Order of two Bloch levels at k = (1/2, 1/2, −1/2) in a base-centred monoclinic lattice with space group C2/m

A particle in the infinite continuum has H = −∇² + V, with

V = −0.5 C₁ + 0.3 C₂
C₁ = cos z
C₂ = cos(x − 2z) cos y

The coordinates are the phases bᵢ·r of the conventional cell's reciprocal basis, so ∇² = ∂x² + 0.5∂x∂z + 1.25∂y² + 1.5∂z², with energies in units of ħ²b₁²/2m. Reciprocal vectors G = (h, j, l) have integer entries with h + j even, and |G|² = h² + 0.5hl + 1.25j² + 1.5l².

At Bloch vector k = (1/2, 1/2, −1/2), sector A is odd under (x, y, z) → (−x, −y, −z). Sector B is even under (−x, −y, −z). Bound their lowest levels, E_A and E_B, and Δ = E_B − E_A.

Bounds are rounded outwards (lower ones down, upper ones up). Percentages, and bounds on Δ for this V, come from the printed numbers.

Term by term, V ≥ v = −(0.5×1 + 0.3×1) = −0.8.

Sector A has symmetrized waves of kinetic energy 0.8125, 1.0625, 2.5625, …, of which eleven are needed.

function | kinetic energy t | mean square
f₁ = sin(x/2 + y/2 − z/2) | 0.8125 | 1/2
f₂ = sin(x/2 + y/2 + z/2) | 1.0625 | 1/2
f₃ = sin(x/2 + y/2 − 3z/2) | 3.5625 | 1/2
f₄ = sin(x/2 + y/2 + 3z/2) | 4.3125 | 1/2
f₅ = sin(3x/2 − y/2 − 3z/2) | 4.8125 | 1/2
f₆ = sin(x/2 − 3y/2 − 3z/2) | 6.0625 | 1/2
f₇ = sin(3x/2 + 3y/2 − 3z/2) | 7.3125 | 1/2
f₈ = sin(x/2 + y/2 − 5z/2) | 9.3125 | 1/2
f₉ = sin(3x/2 − y/2 − 5z/2) | 10.0625 | 1/2
f₁₀ = sin(x/2 − 3y/2 − 5z/2) | 11.8125 | 1/2
f₁₁ = sin(3x/2 + 3y/2 − 5z/2) | 12.5625 | 1/2

C₁f₁ = (1/2) f₂ + (1/2) f₃
C₂f₁ = −(1/4) f₃ − (1/4) f₆ + (1/4) f₉ + (1/4) f₁₁
Vf₁ = −0.25 f₂ − 0.325 f₃ − 0.075 f₆ + 0.075 f₉ + 0.075 f₁₁
C₁f₂ = (1/2) f₁ + (1/2) f₄
C₂f₂ = (1/4) f₅ + (1/4) f₇ − (1/4) f₈ − (1/4) f₁₀
Vf₂ = −0.25 f₁ − 0.25 f₄ + 0.075 f₅ + 0.075 f₇ − 0.075 f₈ − 0.075 f₁₀

So f₁ has energy θ = 0.8125, and squared couplings (after normalization) w₂ = 0.25² = 0.0625, w₃ = 0.325² = 0.105625, w₆ = 0.075² = 0.005625, w₉ = 0.075² = 0.005625 and w₁₁ = 0.075² = 0.005625. Orthogonal to f₁ and f₂, H ≥ t + v ≥ 2.5625 − 0.8 = 1.7625. So E = 0.613 is a lower bound if the Schur complement of H − E on f₁ and f₂ is nonnegative. Each other function lowers that by at most the product of its couplings over t + v − E, which leaves 1/2 × [[a, b], [b, c]], with
a = 0.1995 − 0.105625/2.1495 − 0.005625/4.6495 − 0.005625/8.6495 − 0.005625/11.1495 ≥ 0.1479
c = 0.4495 − 0.0625/2.8995 − 0.005625/3.3995 − 0.005625/5.8995 − 0.005625/7.8995 − 0.005625/10.3995 ≥ 0.424
b = −0.25
As a > 0 and ac ≥ b², E_A ≥ 0.613. From above, f₁ + u f₂ has energy (0.8125 − 0.5 u + 1.0625 u²)/(1 + u²), and u = 0.62 gives E_A ≤ 0.658.

Sector B starts at t = 0.8125, 1.0625, 2.5625, …, of which eleven are needed.

function | t | mean square
g₁ = cos(x/2 + y/2 − z/2) | 0.8125 | 1/2
g₂ = cos(x/2 + y/2 + z/2) | 1.0625 | 1/2
g₃ = cos(x/2 + y/2 − 3z/2) | 3.5625 | 1/2
g₄ = cos(x/2 + y/2 + 3z/2) | 4.3125 | 1/2
g₅ = cos(3x/2 − y/2 − 3z/2) | 4.8125 | 1/2
g₆ = cos(x/2 − 3y/2 − 3z/2) | 6.0625 | 1/2
g₇ = cos(3x/2 + 3y/2 − 3z/2) | 7.3125 | 1/2
g₈ = cos(x/2 + y/2 − 5z/2) | 9.3125 | 1/2
g₉ = cos(3x/2 − y/2 − 5z/2) | 10.0625 | 1/2
g₁₀ = cos(x/2 − 3y/2 − 5z/2) | 11.8125 | 1/2
g₁₁ = cos(3x/2 + 3y/2 − 5z/2) | 12.5625 | 1/2

C₁g₁ = (1/2) g₂ + (1/2) g₃
C₂g₁ = (1/4) g₃ + (1/4) g₆ + (1/4) g₉ + (1/4) g₁₁
Vg₁ = −0.25 g₂ − 0.175 g₃ + 0.075 g₆ + 0.075 g₉ + 0.075 g₁₁
C₁g₂ = (1/2) g₁ + (1/2) g₄
C₂g₂ = (1/4) g₅ + (1/4) g₇ + (1/4) g₈ + (1/4) g₁₀
Vg₂ = −0.25 g₁ − 0.25 g₄ + 0.075 g₅ + 0.075 g₇ + 0.075 g₈ + 0.075 g₁₀

Here θ = 0.8125, and w₂ = 0.25² = 0.0625, w₃ = 0.175² = 0.030625, w₆ = 0.075² = 0.005625, w₉ = 0.075² = 0.005625 and w₁₁ = 0.075² = 0.005625. Keeping g₁ and g₂, with E = 0.638 below 2.5625 − 0.8:
a = 0.1745 − 0.030625/2.1245 − 0.005625/4.6245 − 0.005625/8.6245 − 0.005625/11.1245 ≥ 0.1577
c = 0.4245 − 0.0625/2.8745 − 0.005625/3.3745 − 0.005625/5.8745 − 0.005625/7.8745 − 0.005625/10.3745 ≥ 0.3988
b = −0.25
As a > 0 and ac ≥ b², E_B ≥ 0.638. From above, g₁ + u g₂ has energy (0.8125 − 0.5 u + 1.0625 u²)/(1 + u²), and u = 0.62 gives E_B ≤ 0.658.

So far −0.02 ≤ Δ ≤ 0.045, which leaves the order open. Now let P project on a sector's n functions of least kinetic energy, listed above or not. Ritz's upper bound ignores the rest. Schur's lower bound keeps the couplings to them, but lowers V to −0.8 among them. Aronszajn's lowers W = V + 0.8 ≥ 0 to WP(PWP)⁻¹PW, and also bounds the second level, which Temple's inequality needs.

sector | n | Ritz (upper) | Schur | Aronszajn | Temple | (upper − best lower)/splitting | time
A | 1 | 0.82 | 0.15 | 0.23 | −2.96 | 3124% | 4 ms
A | 3 | 0.658 | 0.613 | 0.616 | 0.442 | 222% | 5 ms
A | 7 | 0.6315 | 0.6227 | 0.6231 | 0.5656 | 44% | 6 ms
A | 16 | 0.6258 | 0.6241 | 0.6242 | 0.5999 | 8.5% | 5 ms
A | 36 | 0.624326 | 0.624313 | 0.624313 | 0.623959 | 0.069% | 9 ms
A | 81 | 0.62431419 | 0.62431402 | 0.62431402 | 0.62430638 | 0.00090% | 20 ms
B | 1 | 0.82 | 0.16 | 0.23 | −0.45 | 3124% | 6 ms
B | 3 | 0.658 | 0.638 | 0.639 | 0.549 | 101% | 3 ms
B | 7 | 0.6504 | 0.6416 | 0.6419 | 0.5868 | 45% | 5 ms
B | 16 | 0.6443 | 0.6431 | 0.6431 | 0.6239 | 6.4% | 6 ms
B | 36 | 0.6432058 | 0.6432014 | 0.6432014 | 0.6430629 | 0.023% | 12 ms
B | 81 | 0.64320171 | 0.64320157 | 0.64320157 | 0.64319571 | 0.00074% | 21 ms

Hence 0.01888738 ≤ Δ ≤ 0.01888769, and A is lower. Among all the levels at this k (uncertified), E_A is band 1 and E_B is band 2.

First-order perturbation theory gives Δ = 0, missing the splitting. Second order gives 0.8125 − 0.0625/0.25 − 0.105625/2.75 − 0.005625/5.25 − 0.005625/9.25 − 0.005625/11.75 ≈ 0.5219 for A, which is provably too low, by about 542% of |Δ|. For B it gives 0.8125 − 0.0625/0.25 − 0.030625/2.75 − 0.005625/5.25 − 0.005625/9.25 − 0.005625/11.75 ≈ 0.5492, which is provably too low, by about 498% of |Δ|.

With λV in place of V, the two unrounded second-order sums predict Δ ≈ 0.02727 λ².

λ | predicted | certified Δ
−1 | 0.0273 | [0.0188, 0.0189]
0.25 | 0.00170 | [0.00160, 0.00161]
0.5 | 0.00682 | [0.00573, 0.00574]
1 | 0.0273 | [0.0188, 0.0189]
2 | 0.109 | [0.0603, 0.0604]
4 | 0.436 | [0.186, 0.187]